The lowest Pᵉ level of three bosons on a centre of charge 13, by a homotopy in the repulsion

Three identical spinless bosons of unit mass and charge −1 move around a fixed charge Z = 13. In the continuum and in atomic units, H = Σᵢ(pᵢ²/2 − 13/rᵢ) + Σᵢ<ⱼ 1/rᵢⱼ. The sector Pᵉ has L = 1 and even parity, with multiplets at E₁ ≤ E₂ ≤ …. Enclose E₁, starting from the fact that E₃ and the levels below it are at least what they would be without repulsion.

Bounds on energies are rounded outwards (lower ones down, upper ones up). Gaps and distances come from the printed numbers.

In lengths 1/Z, H/Z² = H₀ + λV, where H₀ is hydrogenic, V is the repulsion and λ = 1/Z. As V ≥ 0, each level eₖ(λ) rises with λ, so a lower bound proved at one λ holds at all larger ones. Near λ = 0:
k | configuration | eₖ(0) | slope
1 | 1s2p3p | −49/72 ≥ −0.68056 | 0.4544
2 | 1s2p4p | −21/32 ≥ −0.65625 | 0.3744
3 | 1s2p5p | −129/200 ≥ −0.64500 | 0.3347

Temple's inequality needs a lower bound on e₂ above the trial energy. To first order, e₁ passes e₂(0) at Z = 0.4544/0.02431 = 18.7. So we start higher, from ρ = e₃(0), and raise λ, if there's room, until the level beneath has nearly reached ρ. The Lehmann–Goerisch method, in ball arithmetic, then bounds all levels under ρ from below, and the best bound so far on the top one is the next ρ. The trial functions are sums of Gaussians exp(−Σ aᵢⱼ rᵢ·rⱼ) times one component of u × v, with u and v linear in the rᵢ, projected on Pᵉ.

1. λ = 0.0299, with ρ = −0.64500 ≤ e₃. First order would put e₂ at −0.6451. With 280 Gaussians (61 s) the Ritz values are −0.66725 and −0.64528, and the lower bounds −0.66727 and −0.64572. The top Ritz value is 0.00028 below ρ, and the new bound on e₂ is 0.00044 below that.

So E₂ ≥ −0.64572Z² for every Z ≤ 33.4. The chain has kept 94% of the distance from e₂(0) to e₃(0). With this ρ, one vector of 240 Gaussians, reoptimized for each Z, gives the following, where gaps are relative to the upper bound's rise above e₁(0).
Z | e₁ ≤ | distance below ρ | e₁ ≥ | gap
12 | −0.644909 | −0.000811 | no bound | –
13 | −0.647495 | 0.001775 | −0.647542 | 0.14%
14 | −0.649732 | 0.004012 | −0.649753 | 0.068%
16 | −0.653407 | 0.007687 | −0.653419 | 0.044%

For Z = 13, multiplying by 169 gives −109.43460 ≤ E₁ ≤ −109.42665 and E₂ − E₁ ≥ 0.29. The bare e₂(0) would have been 0.0088 too low. No such chain can start above H₀'s continuum, which is no higher than −5/8 in this sector. To first order e₁ gets there at Z = 8.2.